# Aronszajn's intermediate Hamiltonians, which keep a few squares of a positive perturbation: one C–C π bond and one C–N σ bond of azete with its N–C4 bond stretched to 1.70 Å

Azete (C₃H₃N, SMILES C1=CN=C1, with its heavy atoms numbered from the left), with its N–C4 bond stretched from 1.27 to 1.70 Å. Bond lengths in Å: C1–C4 1.33. We keep 4 electrons in 4 localized RHF/6-31G orbitals, and freeze the other 24. Filled in the mean field: 1 = σ(N–C4), 2 = π(C1–C4). Empty: 3 = π*(C1–C4), 4 = σ*(N–C4). The exchange integrals (pq|pq) listed below are rounded up, to keep the repulsion positive.

H = Σ h_pq E_pq + ½ Σ (pq|rs) (E_pq E_rs − δ_qr E_ps), where E_pq = a†_p↑ a_q↑ + a†_p↓ a_q↓. It is defined by these rounded integrals, in units of 5 millihartree, with h_pq = h_qp and (pq|rs) = (qp|rs) = (rs|pq). Any others are zero.
h11 = −381, h22 = −311, h33 = −260, h44 = −270, h14 = 21, h23 = 28
(11|11) = 122, (11|22) = 69, (11|33) = 74, (11|44) = 117, (22|22) = 91, (22|33) = 94, (22|44) = 73, (33|33) = 101, (33|44) = 78, (44|44) = 120
(12|12) = 3, (13|13) = 4, (14|14) = 36, (23|23) = 29, (24|24) = 3, (34|34) = 4
(11|14) = 6, (11|23) = −16, (22|14) = −15, (22|23) = 1, (33|14) = −18, (33|23) = −1, (44|14) = 3, (44|23) = −18
(12|13) = −2, (12|24) = −2, (12|34) = 2, (13|24) = 2, (13|34) = −3, (14|23) = 9, (24|34) = −3

Proved bounds are rounded outwards, and the gaps between them come from the printed numbers. Means, estimates and other approximate numbers below are rounded one at a time, so a list of them can miss its exact total in the last digit, and one that shows as zero may just be small.

Let E be the lowest energy of 4 electrons in a singlet. The plan is to write H = B + V, where B's spectrum is known and V is positive, and then to keep just enough of V. We use the whole space to decide what to keep. But the proof needs V's action on only a few states, so it also works when there are infinitely many, provided that B has only finitely many levels, and no continuum, below E. Write n1 = E_11, T12 = E_12 + E_21 and so on.

## A trial state

H is small enough to diagonalize numerically, so we use the ground state and its energy to choose a short trial state, allowing up to nine configurations and 30 determinants in all. For an upper bound, mix these configurations, where |2200⟩ means a†_1↑ a†_1↓ a†_2↑ a†_2↓ acting on the vacuum, and so on:
φ1 = |2200⟩
φ2 = |2020⟩
φ3 = |0202⟩
φ4 = |↑↑↓↓⟩ − 2|↑↓↑↓⟩ + |↑↓↓↑⟩ + |↓↑↑↓⟩ − 2|↓↑↓↑⟩ + |↓↓↑↑⟩
φ5 = |0022⟩
φ6 = |0220⟩
The determinant |2200⟩ has the energy −2·381 − 2·311 + 122 + 91 + 4·69 − 2·3 = −901. By the Slater–Condon rules, the lower triangle of ⟨φi|H + 901|φj⟩ is
φ1: 0
φ2: 29, 130
φ3: 36, 0, 236
φ4: 54, 42, 42, 2556
φ5: 0, 36, 29, 54, 366
φ6: 4, 3, 4, −12, 3, 269
Take ψ = 200 φ1 − 42 φ2 − 29 φ3 − 3 φ4 + 7 φ5 − 2 φ6. Then ⟨ψ|H + 901|ψ⟩ = −519568 and ⟨ψ|ψ⟩ = 42766, so E ≤ −901 − 519568/42766 ≤ −913.14.

## Choosing the solvable part

Taking V to be the whole repulsion would leave a lowest energy of about −1416, which is far too low. So put only the repulsion of the density's fluctuation into V. That is ½ Σ (pq|rs) δE_pq δE_rs, with each δE measured from its mean in φ1, and an exact Cholesky factorization shows that it is a sum of squares. What it leaves of H is
−702 − 81.5 n1 − 54 n2 + 7 n3 + 28.5 n4 + T14 + 0.5 T23
Squaring a_p ± a_q and its adjoint bounds each ±T_pq by n_p + n_q, by 4 − n_p − n_q, and so by 2. Use the first if φ1 has fewer than two electrons in p and q, the second if it has more, and otherwise 2. Putting those squares into V too leaves
B = −705 − 81.5 n1 − 54 n2 + 7 n3 + 28.5 n4

From here on, measure energies from −901, so that the upper bound from ψ is −12.14. With the occupations written in a row, the lowest of B's 20 singlet levels are
−75 for 2200, −14 for 2110, 7.5 for 2101, 13.5 for 1210, 35 for 1201
Each square that we keep will have rank one, so adding it to B can lift only one level past a given energy. So a tight bound needs a square for each level of B below E. If no level lies between E and the energy of ψ, that is two squares.

## Keeping one square

Since V = H − B is positive, the Cauchy–Schwarz inequality gives V ≥ V|ψ⟩⟨ψ|V/⟨ψ|V|ψ⟩. More generally, for several states u,
V ≥ Σ V|u_j⟩ (S⁻¹)_jk ⟨u_k|V, with S_jk = ⟨u_j|V|u_k⟩,
because the difference is (1 − R)† V (1 − R), for R = Σ |u_j⟩ (S⁻¹)_jk ⟨u_k|V. Call B plus the right-hand side H′. It acts on each u just as H does, so it is best to start with a good trial state.
For the normalized ψ, V has a mean of about 52.7, and Vψ has a length of about 66.7, with 83% of its weight on 2200, 11% on 0202, 3.1% on 2020 and 1.8% on 0022, leaving out any smaller parts.

The lowest levels of H′ are now about −14.04, −12.18 and 7.50. In its lowest state, the part of V that has been left out has a mean of about 103.37.

## The second square

Let w be the lowest state of H′, normalized, and V′ the part of V that is left out. Adding a state χ to the u raises the energy of w by ⟨χ|V′|w⟩²/⟨χ|V′|χ⟩, but the lowest level can't rise past the present second one. For each new square, we evaluate that formula for every configuration of up to six determinants that the u don't already span. The leading candidates are those in the top three, either by that formula or by their weight in w. Here are the leading candidates out of 20 configurations, with computed values.

|2200⟩: weight 0.023 in w, raises its energy by 0.21, new lowest level −13.95
|2↑↓0⟩ − |2↓↑0⟩: weight 0.976 in w, raises its energy by 103.36, new lowest level −12.23
|2020⟩: weight 0.001 in w, raises its energy by 0.19, new lowest level −13.96
|↑20↓⟩ − |↓20↑⟩: weight 0.000 in w, raises its energy by 2.19, new lowest level −13.41
|0↑↓2⟩ − |0↓↑2⟩: weight 0.000 in w, raises its energy by 10.32, new lowest level −12.25

Take χ1 = |2↑↓0⟩ − |2↓↑0⟩. For the normalized χ1, V has a mean of about 106.0, and Vχ1 has a length of about 114.5, with 86% of its weight on 2110, 9.9% on 0112, 2.0% on 1201 and 2.0% on 1021, leaving out any smaller parts.

The lowest levels of H′ are now about −12.23, 7.50 and 13.50. In its lowest state, the part of V that has been left out has a mean of about 0.08.
The lowest level is now within about 12% of the upper bound, which is our rule for stopping.

## Proving the bound

Completing squares in two different orders shows that the number of levels of H′ below L is the number of levels of B below L, less the number of negative eigenvalues of the Weinstein–Aronszajn matrix
W_jk = S_jk + ⟨u_j|V (B − L)⁻¹ V|u_k⟩.
Take L = −12.23, which has two levels of B below it. With the states as written, and not normalized, the lower triangle of W is about
ψ: −2139
χ1: 5066, −12457
Gaussian elimination in exact arithmetic, on the unrounded matrix, gives pivots of about −2139 and −456, of which two are negative. So H′ has no level below L, and E ≥ −901 − 12.23 = −913.23.

## Result

So −913.23 ≤ E ≤ −913.14 is proved for this Hamiltonian. The window is 0.09 wide (about 0.45 millihartree), against the 12.14 by which the upper bound lies below the mean-field determinant. Diagonalizing in floating point gives E ≈ −913.19, which isn't part of the proof.

# The same method for one C–C π bond and one C–N σ bond of azete with its N–C4 bond stretched to 2.10 Å

Azete (C₃H₃N, SMILES C1=CN=C1, with its heavy atoms numbered from the left), with its N–C4 bond stretched from 1.27 to 2.10 Å. Bond lengths in Å: C1–C4 1.33. We keep 4 electrons in 4 localized RHF/6-31G orbitals, and freeze the other 24. Filled in the mean field: 1 = σ(N–C4), 2 = π(C1–C4). Empty: 3 = π*(C1–C4), 4 = σ*(N–C4). The exchange integrals (pq|pq) listed below are rounded up, to keep the repulsion positive.

H = Σ h_pq E_pq + ½ Σ (pq|rs) (E_pq E_rs − δ_qr E_ps), where E_pq = a†_p↑ a_q↑ + a†_p↓ a_q↓. It is defined by these rounded integrals, in units of 10 millihartree, with h_pq = h_qp and (pq|rs) = (qp|rs) = (rs|pq). Any others are zero.
h11 = −154, h22 = −150, h33 = −123, h44 = −132, h14 = 13, h23 = 10
(11|11) = 49, (11|22) = 32, (11|33) = 33, (11|44) = 49, (22|22) = 45, (22|33) = 47, (22|44) = 35, (33|33) = 50, (33|44) = 37, (44|44) = 53
(12|12) = 1, (13|13) = 2, (14|14) = 18, (23|23) = 15, (24|24) = 2, (34|34) = 2
(11|14) = 3, (11|23) = −5, (22|14) = −8, (33|14) = −10, (44|14) = 1, (44|23) = −8
(12|13) = −1, (12|24) = −1, (12|34) = 1, (13|24) = 1, (13|34) = −1, (14|23) = 5, (24|34) = −1

Let E be the lowest energy of 4 electrons in a singlet.

## A trial state

H is small enough to diagonalize numerically, so we use the ground state and its energy to choose a short trial state, allowing up to nine configurations and 30 determinants in all. For an upper bound, mix these configurations, where |↑20↓⟩ means a†_1↑ a†_2↑ a†_2↓ a†_4↓ acting on the vacuum, and so on:
φ1 = |2200⟩
φ2 = |0202⟩
φ3 = |2020⟩
φ4 = |0022⟩
φ5 = |↑↓↑↓⟩ − |↑↓↓↑⟩ − |↓↑↑↓⟩ + |↓↑↓↑⟩
φ6 = |↑20↓⟩ − |↓20↑⟩
φ7 = |2002⟩
φ8 = |0220⟩
φ9 = |0↑↓2⟩ − |0↓↑2⟩
The determinant |2200⟩ has the energy −2·154 − 2·150 + 49 + 45 + 4·32 − 2·1 = −388. By the Slater–Condon rules, the lower triangle of ⟨φi|H + 388|φj⟩ is
φ1: 0
φ2: 18, 58
φ3: 15, 0, 61
φ4: 0, 15, 18, 125
φ5: −12, −6, −6, −12, 186
φ6: 2, −2, 0, 0, 4, 90
φ7: 2, 1, 2, 2, 2, 2, 78
φ8: 2, 2, 1, 2, 2, −2, 0, 95
φ9: 0, −10, 0, −10, 6, 18, −2, 2, 212
Take ψ = 200 φ1 − 56 φ2 − 45 φ3 + 13 φ4 + 9 φ5 − 5 φ6 − 3 φ7 − 3 φ8 − 2 φ9. Then ⟨ψ|H + 388|ψ⟩ = −415507 and ⟨ψ|ψ⟩ = 45730, so E ≤ −388 − 415507/45730 ≤ −397.08.

## Choosing the solvable part

Taking V to be the whole repulsion would leave a lowest energy of about −627, which is far too low. So put only the repulsion of the density's fluctuation into V. That is ½ Σ (pq|rs) δE_pq δE_rs, with each δE measured from its mean in φ1, and an exact Cholesky factorization shows that it is a sum of squares. What it leaves of H is
−316 − 27 n1 − 27.5 n2 + 2.5 n3 − 1.5 n4 + 2 T14 + T23
Squaring a_p ± a_q and its adjoint bounds each ±T_pq by n_p + n_q, by 4 − n_p − n_q, and so by 2. Use the first if φ1 has fewer than two electrons in p and q, the second if it has more, and otherwise 2. Putting those squares into V too leaves
B = −322 − 27 n1 − 27.5 n2 + 2.5 n3 − 1.5 n4

From here on, measure energies from −388, so that the upper bound from ψ is −9.08. With the occupations written in a row, the lowest of B's 20 singlet levels are
−43 for 2200, −17.5 for 1201, −17 for 2101, −13.5 for 1210, −13 for 2110, 8 for 0202, 8.5 for 1102, 9 for 2002
Each square that we keep will have rank one, so adding it to B can lift only one level past a given energy. So a tight bound needs a square for each level of B below E. If no level lies between E and the energy of ψ, that is five squares.

## Keeping one square

For the normalized ψ, V has a mean of about 26.9, and Vψ has a length of about 32.9, with 93% of its weight on 2200, 2.9% on 2020, 2.1% on 0022 and 1.9% on 0202, leaving out any smaller parts.

The lowest levels of H′ are now about −17.51, −17.00 and −13.50. In its lowest state, the part of V that has been left out has a mean of about 62.48.

## The second square

Here are the leading candidates out of 20 configurations, with computed values.

|2200⟩: weight 0.002 in w, raises its energy by 0.70, new lowest level −17.27
|2↑↓0⟩ − |2↓↑0⟩: weight 0.000 in w, raises its energy by 1.33, new lowest level −17.42
|↑20↓⟩ − |↓20↑⟩: weight 0.998 in w, raises its energy by 62.47, new lowest level −17.00
|↑02↓⟩ − |↓02↑⟩: weight 0.000 in w, raises its energy by 3.37, new lowest level −17.00
|0202⟩: weight 0.000 in w, raises its energy by 0.02, new lowest level −17.51

Take χ1 = |↑20↓⟩ − |↓20↑⟩. For the normalized χ1, V has a mean of about 62.5, and Vχ1 has a length of about 65.6, with 91% of its weight on 1201, 5.2% on 1021, 1.9% on 2110 and 1.9% on 0112, leaving out any smaller parts.

The lowest levels of H′ are now about −17.00, −13.50 and −13.17. In its lowest state, the part of V that has been left out has a mean of about 44.00.

## The third square

|2200⟩: weight 0.000 in w, raises its energy by 0.00, new lowest level −17.00
|2↑↓0⟩ − |2↓↑0⟩: weight 0.000 in w, raises its energy by 0.00, new lowest level −17.00
|2↑0↓⟩ − |2↓0↑⟩: weight 1.000 in w, raises its energy by 44.00, new lowest level −13.50
|20↑↓⟩ − |20↓↑⟩: weight 0.000 in w, raises its energy by 1.45, new lowest level −16.43
|↑↓02⟩ − |↓↑02⟩: weight 0.000 in w, raises its energy by 2.66, new lowest level −16.09

Take χ2 = |2↑0↓⟩ − |2↓0↑⟩. For the normalized χ2, V has a mean of about 44.0, and Vχ2 has a length of about 46.2, with 91% of its weight on 2101, 5.7% on 1102 and 3.0% on 2011, leaving out any smaller parts.

The lowest levels of H′ are now about −13.50, −13.17 and −9.05. In its lowest state, the part of V that has been left out has a mean of about 46.44.

## The fourth square

|20↑↓⟩ − |20↓↑⟩: weight 0.000 in w, raises its energy by 0.03, new lowest level −13.49
|↑2↓0⟩ − |↓2↑0⟩: weight 0.999 in w, raises its energy by 46.44, new lowest level −13.17
|↑↓20⟩ − |↓↑20⟩: weight 0.000 in w, raises its energy by 1.04, new lowest level −13.17
|↑↓02⟩ − |↓↑02⟩: weight 0.000 in w, raises its energy by 0.03, new lowest level −13.49
|02↑↓⟩ − |02↓↑⟩: weight 0.000 in w, raises its energy by 3.26, new lowest level −13.17

Take χ3 = |↑2↓0⟩ − |↓2↑0⟩. For the normalized χ3, V has a mean of about 46.5, and Vχ3 has a length of about 49.0, with 90% of its weight on 1210, 7.1% on 0211 and 2.0% on 1120, leaving out any smaller parts.

The lowest levels of H′ are now about −13.17, −9.05 and 4.89. In its lowest state, the part of V that has been left out has a mean of about 54.36.

## The fifth square

|2200⟩: weight 0.019 in w, raises its energy by 0.02, new lowest level −13.17
|2↑↓0⟩ − |2↓↑0⟩: weight 0.958 in w, raises its energy by 54.35, new lowest level −9.13
|↑02↓⟩ − |↓02↑⟩: weight 0.000 in w, raises its energy by 0.76, new lowest level −12.83
|0202⟩: weight 0.001 in w, raises its energy by 0.00, new lowest level −13.17
|0↑↓2⟩ − |0↓↑2⟩: weight 0.000 in w, raises its energy by 4.08, new lowest level −11.51

Take χ4 = |2↑↓0⟩ − |2↓↑0⟩. For the normalized χ4, V has a mean of about 58.0, and Vχ4 has a length of about 62.1, with 87% of its weight on 2110, 8.4% on 0112, 2.1% on 1201 and 2.1% on 1021, leaving out any smaller parts.

The lowest levels of H′ are now about −9.13, 4.89 and 8.43. In its lowest state, the part of V that has been left out has a mean of about 0.12.
The lowest level is now within about 12% of the upper bound, which is our rule for stopping.

## Proving the bound

Take L = −9.14, which has five levels of B below it. With the states as written, and not normalized, the lower triangle of W is about
ψ: −4351
χ1: −209, −838
χ2: 0, 0, −385
χ3: 0, 0, −34.8, −879
χ4: −2509, −375, 0, 0, −1629
Gaussian elimination in exact arithmetic, on the unrounded matrix, gives pivots of about −4351, −828, −385, −875 and −104, of which five are negative. So H′ has no level below L, and E ≥ −388 − 9.14 = −397.14.

## Result

So −397.14 ≤ E ≤ −397.08 is proved for this Hamiltonian. The window is 0.06 wide (about 0.60 millihartree), against the 9.08 by which the upper bound lies below the mean-field determinant. Diagonalizing in floating point gives E ≈ −397.10, which isn't part of the proof.

# The same method for 4 electrons in 5 orbitals of methylborane with its B–H7 bond stretched to 1.40 Å

Methylborane (CH₅B, SMILES CB), with its B–H7 bond stretched from 1.17 to 1.40 Å. Bond lengths in Å: C–H4 1.09. We keep 4 electrons in 5 localized RHF/6-31G orbitals, and freeze the other 12. Filled in the mean field: 1 = σ(C–H4), 2 = σ(B–H7). Empty: 3 = p(B), 4 = σ*(B–H7), 5 = σ*(C–H4). The exchange integrals (pq|pq) listed below are rounded up, to keep the repulsion positive.

H = Σ h_pq E_pq + ½ Σ (pq|rs) (E_pq E_rs − δ_qr E_ps), where E_pq = a†_p↑ a_q↑ + a†_p↓ a_q↓. It is defined by these rounded integrals, in units of 5 millihartree, with h_pq = h_qp and (pq|rs) = (qp|rs) = (rs|pq). Any others are zero.
h11 = −345, h22 = −297, h33 = −220, h44 = −180, h55 = −172, h12 = 1, h13 = −5, h15 = −6, h23 = 3, h24 = −3, h34 = 2, h35 = 10, h45 = 1
(11|11) = 131, (11|22) = 41, (11|33) = 54, (11|44) = 45, (11|55) = 124, (22|22) = 114, (22|33) = 76, (22|44) = 109, (22|55) = 41, (33|33) = 96, (33|44) = 81, (33|55) = 53, (44|44) = 113, (44|55) = 44, (55|55) = 127
(12|12) = 1, (13|13) = 4, (14|14) = 1, (15|15) = 31, (23|23) = 6, (24|24) = 29, (25|25) = 1, (34|34) = 6, (35|35) = 2, (45|45) = 1
(11|12) = −1, (11|13) = 13, (11|15) = −2, (11|23) = −2, (11|24) = 6, (11|34) = −1, (11|35) = 1, (22|13) = −5, (22|15) = 4, (22|24) = −9, (22|25) = 1, (22|45) = −1, (33|13) = −6, (33|15) = 6, (33|24) = 17, (44|13) = −5, (44|15) = 5, (44|24) = −7, (44|25) = 1, (44|35) = 1, (44|45) = −1, (55|12) = −1, (55|13) = 12, (55|15) = −3, (55|23) = −1, (55|24) = 6, (55|34) = −1, (55|35) = 1
(12|23) = −1, (12|34) = −1, (13|15) = −1, (13|24) = −2, (14|23) = −1, (14|34) = −1, (15|23) = 1, (15|24) = 1, (15|35) = 5, (23|34) = 5

Let E be the lowest energy of 4 electrons in a singlet.

## A trial state

H is small enough to diagonalize numerically, so we use the ground state and its energy to choose a short trial state, allowing up to nine configurations and 30 determinants in all. For an upper bound, mix these configurations, where |02↑0↓⟩ means a†_2↑ a†_2↓ a†_3↑ a†_5↓ acting on the vacuum, and so on:
φ1 = |22000⟩
φ2 = |20020⟩
φ3 = |02002⟩
φ4 = |20200⟩
φ5 = |00022⟩
φ6 = |↑↑↓↓0⟩ + |↑↓↑↓0⟩ − 2|↑↓↓↑0⟩ − 2|↓↑↑↓0⟩ + |↓↑↓↑0⟩ + |↓↓↑↑0⟩
φ7 = |02200⟩
φ8 = |02↑0↓⟩ − |02↓0↑⟩
φ9 = |2↑↓00⟩ − |2↓↑00⟩
The determinant |22000⟩ has the energy −2·345 − 2·297 + 131 + 114 + 4·41 − 2·1 = −877. By the Slater–Condon rules, the lower triangle of ⟨φi|H + 877|φj⟩ is
φ1: 0
φ2: 29, 249
φ3: 31, 0, 342
φ4: 6, 6, 0, 182
φ5: 0, 31, 29, 0, 587
φ6: 12, 6, 0, −6, 0, 3048
φ7: 4, 0, 2, 1, 0, 6, 345
φ8: −2, 0, 22, 0, 0, −6, 20, 574
φ9: −2, 0, 0, −2, 0, 0, 0, 0, 136
Take ψ = 200 φ1 − 23 φ2 − 18 φ3 − 6 φ4 + 2 φ5 − φ6 − 2 φ7 + φ8 + 3 φ9. Then ⟨ψ|H + 877|ψ⟩ = −261621 and ⟨ψ|ψ⟩ = 40929, so E ≤ −877 − 261621/40929 ≤ −883.39.

## Choosing the solvable part

Taking V to be the whole repulsion would leave a lowest energy of about −1285, which is far too low. So put only the repulsion of the density's fluctuation into V. That is ½ Σ (pq|rs) δE_pq δE_rs, with each δE measured from its mean in φ1, and an exact Cholesky factorization shows that it is a sum of squares. What it leaves of H is
−654 − 85 n1 − 62.5 n2 − 17 n3 + 53 n4 + 77 n5 − 0.5 T12 + 6 T13 + 0.5 T15 − T23 − 3.5 T24 + 1.5 T25 + 12 T35 − 0.5 T45
Squaring a_p ± a_q and its adjoint bounds each ±T_pq by n_p + n_q, by 4 − n_p − n_q, and so by 2. Use the first if φ1 has fewer than two electrons in p and q, the second if it has more, and otherwise 2. Putting those squares into V too leaves
B = −681 − 84.5 n1 − 62 n2 − 29 n3 + 52.5 n4 + 64.5 n5

From here on, measure energies from −877, so that the upper bound from ψ is −6.39. With the occupations written in a row, the lowest of B's 50 singlet levels are
−97 for 22000, −64 for 21100, −41.5 for 12100, −31 for 20200, −8.5 for 11200, 14 for 02200, 17.5 for 21010, 29.5 for 21001
Each square that we keep will have rank one, so adding it to B can lift only one level past a given energy. So a tight bound needs a square for each level of B below E. If no level lies between E and the energy of ψ, that is five squares.

## Keeping one square

For the normalized ψ, V has a mean of about 85.1, and Vψ has a length of about 93.0, with 93% of its weight on 22000, 4.0% on 02002 and 2.8% on 20020, leaving out any smaller parts.

The lowest levels of H′ are now about −64.01, −41.54 and −31.03. In its lowest state, the part of V that has been left out has a mean of about 132.05.

## The second square

Here are the leading candidates out of 50 configurations, with computed values.

|22000⟩: weight 0.001 in w, raises its energy by 3.09, new lowest level −62.58
|2↑↓00⟩ − |2↓↑00⟩: weight 0.999 in w, raises its energy by 132.05, new lowest level −41.54
|20↑↓0⟩ − |20↓↑0⟩: weight 0.000 in w, raises its energy by 6.52, new lowest level −61.23
|20020⟩: weight 0.000 in w, raises its energy by 0.00, new lowest level −64.01
|0↑↓02⟩ − |0↓↑02⟩: weight 0.000 in w, raises its energy by 5.46, new lowest level −60.64

Take χ1 = |2↑↓00⟩ − |2↓↑00⟩. For the normalized χ1, V has a mean of about 132.0, and Vχ1 has a length of about 139.9, with 89% of its weight on 21100, 4.9% on 20110 and 4.9% on 01102, leaving out any smaller parts.

The lowest levels of H′ are now about −41.54, −31.04 and −8.51. In its lowest state, the part of V that has been left out has a mean of about 158.19.

## The third square

|22000⟩: weight 0.002 in w, raises its energy by 0.02, new lowest level −41.53
|20200⟩: weight 0.000 in w, raises its energy by 0.02, new lowest level −41.54
|↑2↓00⟩ − |↓2↑00⟩: weight 0.998 in w, raises its energy by 158.18, new lowest level −31.04
|↑0↓20⟩ − |↓0↑20⟩: weight 0.000 in w, raises its energy by 4.65, new lowest level −39.01
|02200⟩: weight 0.000 in w, raises its energy by 2.40, new lowest level −41.20

Take χ2 = |↑2↓00⟩ − |↓2↑00⟩. For the normalized χ2, V has a mean of about 158.5, and Vχ2 has a length of about 164.9, with 92% of its weight on 12100, 3.1% on 10120 and 2.9% on 02200, leaving out any smaller parts.

The lowest levels of H′ are now about −31.04, −8.51 and −6.63. In its lowest state, the part of V that has been left out has a mean of about 213.08.

## The fourth square

|22000⟩: weight 0.002 in w, raises its energy by 18.51, new lowest level −20.70
|20200⟩: weight 0.998 in w, raises its energy by 213.08, new lowest level −8.51
|20020⟩: weight 0.000 in w, raises its energy by 0.36, new lowest level −30.83
|00202⟩: weight 0.000 in w, raises its energy by 3.75, new lowest level −29.04

Take χ3 = |20200⟩. For the normalized χ3, V has a mean of about 213.0, and Vχ3 has a length of about 216.5, with 97% of its weight on 20200 and 2.0% on 00202, leaving out any smaller parts.

The lowest levels of H′ are now about −8.51, −6.63 and 11.36. In its lowest state, the part of V that has been left out has a mean of about 191.38.

## The fifth square

|22000⟩: weight 0.000 in w, raises its energy by 0.00, new lowest level −8.51
|20↑↓0⟩ − |20↓↑0⟩: weight 0.000 in w, raises its energy by 0.00, new lowest level −8.51
|↑↓200⟩ − |↓↑200⟩: weight 0.999 in w, raises its energy by 191.38, new lowest level −6.63
|↑↓↑0↓⟩ − |↑↓↓0↑⟩ − |↓↑↑0↓⟩ + |↓↑↓0↑⟩: weight 0.000 in w, raises its energy by 2.05, new lowest level −7.72
|↑02↓0⟩ − |↓02↑0⟩: weight 0.000 in w, raises its energy by 4.92, new lowest level −6.79

Take χ4 = |↑↓200⟩ − |↓↑200⟩. For the normalized χ4, V has a mean of about 191.5, and Vχ4 has a length of about 195.4, with 96% of its weight on 11200 and 2.7% on 10210, leaving out any smaller parts.

The lowest levels of H′ are now about −6.63, 11.36 and 17.43. In its lowest state, the part of V that has been left out has a mean of about 0.69.
The lowest level is now within about 12% of the upper bound, which is our rule for stopping.

## Proving the bound

Take L = −6.64, which has five levels of B below it. With the states as written, and not normalized, the lower triangle of W is about
ψ: −4215
χ1: 170, −293
χ2: 1912, 1.78, −1029
χ3: 559, 20.4, −27.0, −1639
χ4: 568, −210, 208, −0.0542, −39022
Gaussian elimination in exact arithmetic, on the unrounded matrix, gives pivots of about −4215, −286, −140, −1150 and −37100, of which five are negative. So H′ has no level below L, and E ≥ −877 − 6.64 = −883.64.

## Result

So −883.64 ≤ E ≤ −883.39 is proved for this Hamiltonian. The window is 0.25 wide (about 1.3 millihartree), against the 6.39 by which the upper bound lies below the mean-field determinant. Diagonalizing in floating point gives E ≈ −883.47, which isn't part of the proof.